Conserved strings in the cluster model in a field on the complete bipartite graph of 2 + 3 sites

Each site has a spin ½ with Pauli matrices X, Y, Z, and a string is a product of these. Find the lowest eigenvalue E₀, and the next, of
  (a) H = −X₁Z₃Z₄Z₅ − X₂Z₃Z₄Z₅ − 2Z₁Z₂X₃ − 2Z₁Z₂X₄ − 2Z₁Z₂X₅ − 3X₁ − 3X₂ − X₃ − X₄ − X₅
  (b) H = −4X₁Z₃Z₄Z₅ − 4X₂Z₃Z₄Z₅ − 4Z₁Z₂X₃ − 4Z₁Z₂X₄ − 4Z₁Z₂X₅ − 3X₁ − 3X₂ − 3X₃ − 3X₄ − 3X₅
  (c) H = −X₁Z₃Z₄Z₅ − X₂Z₃Z₄Z₅ − Z₁Z₂X₃ − Z₁Z₂X₄ − Z₁Z₂X₅ − 3X₁ − 3X₂ − 2X₃ − 2X₄ − 2X₅

Lower bounds are rounded down. Percentages come from the rounded numbers as printed.

(a) A sum Σ aP of mutually anticommuting strings squares to Σ a², so it is at least −√(Σ a²). Splitting the terms into such groups,
  −3X₁ − 2Z₁Z₂X₃ ≥ −√(9 + 4) = −√13
  −3X₂ − 2Z₁Z₂X₄ ≥ −√(9 + 4) = −√13
  −X₄ − X₂Z₃Z₄Z₅ ≥ −√(1 + 1) = −√2
  −X₅ − X₁Z₃Z₄Z₅ ≥ −√(1 + 1) = −√2
  −X₃ − 2Z₁Z₂X₅ ≥ −3 (term by term)
and E₀ ≥ −3 − 2√2 − 2√13 ≥ −13.0396.

The independent strings q₁ = X₁X₂, q₂ = X₃X₄ and q₃ = X₃X₅ commute with each other and with every term, so each can be set to ±1. Since X₂Z₃Z₄Z₅ = q₁·X₁Z₃Z₄Z₅, Z₁Z₂X₄ = q₂·Z₁Z₂X₃, Z₁Z₂X₅ = q₃·Z₁Z₂X₃, X₂ = q₁·X₁, X₄ = q₂·X₃, X₅ = q₃·X₃,
  H = (−1 − q₁)X₁Z₃Z₄Z₅ + (−1 − q₂ − q₃)X₃ + (−2 − 2q₂ − 2q₃)Z₁Z₂X₃ + (−3 − 3q₁)X₁.
Here X₁Z₃Z₄Z₅ and X₃ anticommute, and Z₁Z₂X₃ and X₁ anticommute, while the two groups commute. In a sector both groups and their product are traceless, so each gives a square root with either sign.

Each row is a sector. Its lowest level is the constant, if any, minus the length of each vector of coefficients.
q₁ q₂ q₃ | coefficients of X₁Z₃Z₄Z₅, X₃ | coefficients of Z₁Z₂X₃, X₁ | lowest level
+ + + | (−2, −3) | (−6, −6) | −6√2 − √13 ≈ −12.091
+ + − | (−2, −1) | (−2, −6) | −√5 − 2√10 ≈ −8.561
+ − + | (−2, −1) | (−2, −6) | −√5 − 2√10 ≈ −8.561
+ − − | (−2, 1) | (2, −6) | −√5 − 2√10 ≈ −8.561
− + + | (0, −3) | (−6, 0) | −9
− + − | (0, −1) | (−2, 0) | −3
− − + | (0, −1) | (−2, 0) | −3
− − − | (0, 1) | (2, 0) | −3

Each choice of the q's and of the roots' signs holds one state. So E₀ = −6√2 − √13 ≈ −12.0908, with one state. The next level is −9, and the gap is −9 + 6√2 + √13 ≈ 3.0908. The first bound was 7.8% too low.

(b) Grouping the terms,
  −3X₁ − 4Z₁Z₂X₃ ≥ −√(9 + 16) = −5
  −3X₂ − 4Z₁Z₂X₄ ≥ −√(9 + 16) = −5
  −3X₃ − 4X₁Z₃Z₄Z₅ ≥ −√(9 + 16) = −5
  −3X₄ − 4X₂Z₃Z₄Z₅ ≥ −√(9 + 16) = −5
  −3X₅ − 4Z₁Z₂X₅ ≥ −7 (term by term)
and E₀ ≥ −27.

As before,
  H = (−4 − 4q₁)X₁Z₃Z₄Z₅ + (−3 − 3q₂ − 3q₃)X₃ + (−4 − 4q₂ − 4q₃)Z₁Z₂X₃ + (−3 − 3q₁)X₁.

q₁ q₂ q₃ | coefficients of X₁Z₃Z₄Z₅, X₃ | coefficients of Z₁Z₂X₃, X₁ | lowest level
+ + + | (−8, −9) | (−12, −6) | −6√5 − √145 ≈ −25.458
+ + − | (−8, −3) | (−4, −6) | −2√13 − √73 ≈ −15.755
+ − + | (−8, −3) | (−4, −6) | −2√13 − √73 ≈ −15.755
+ − − | (−8, 3) | (4, −6) | −2√13 − √73 ≈ −15.755
− + + | (0, −9) | (−12, 0) | −21
− + − | (0, −3) | (−4, 0) | −7
− − + | (0, −3) | (−4, 0) | −7
− − − | (0, 3) | (4, 0) | −7

Each choice of the q's and of the roots' signs holds one state. So E₀ = −6√5 − √145 ≈ −25.4580, with one state. The next level is −21, and the gap is −21 + 6√5 + √145 ≈ 4.4580. The first bound was 6.1% too low.

(c) Grouping the terms,
  −3X₁ − Z₁Z₂X₃ ≥ −√(9 + 1) = −√10
  −3X₂ − Z₁Z₂X₄ ≥ −√(9 + 1) = −√10
  −2X₄ − X₁Z₃Z₄Z₅ ≥ −√(4 + 1) = −√5
  −2X₅ − X₂Z₃Z₄Z₅ ≥ −√(4 + 1) = −√5
  −2X₃ − Z₁Z₂X₅ ≥ −3 (term by term)
and E₀ ≥ −3 − 2√5 − 2√10 ≥ −13.7967.

As before,
  H = (−1 − q₁)X₁Z₃Z₄Z₅ + (−2 − 2q₂ − 2q₃)X₃ + (−1 − q₂ − q₃)Z₁Z₂X₃ + (−3 − 3q₁)X₁.

q₁ q₂ q₃ | coefficients of X₁Z₃Z₄Z₅, X₃ | coefficients of Z₁Z₂X₃, X₁ | lowest level
+ + + | (−2, −6) | (−3, −6) | −3√5 − 2√10 ≈ −13.033
+ + − | (−2, −2) | (−1, −6) | −2√2 − √37 ≈ −8.911
+ − + | (−2, −2) | (−1, −6) | −2√2 − √37 ≈ −8.911
+ − − | (−2, 2) | (1, −6) | −2√2 − √37 ≈ −8.911
− + + | (0, −6) | (−3, 0) | −9
− + − | (0, −2) | (−1, 0) | −3
− − + | (0, −2) | (−1, 0) | −3
− − − | (0, 2) | (1, 0) | −3

Each choice of the q's and of the roots' signs holds one state. So E₀ = −3√5 − 2√10 ≈ −13.0328, with one state. The next level is −9, and the gap is −9 + 3√5 + 2√10 ≈ 4.0328. The first bound was 5.9% too low.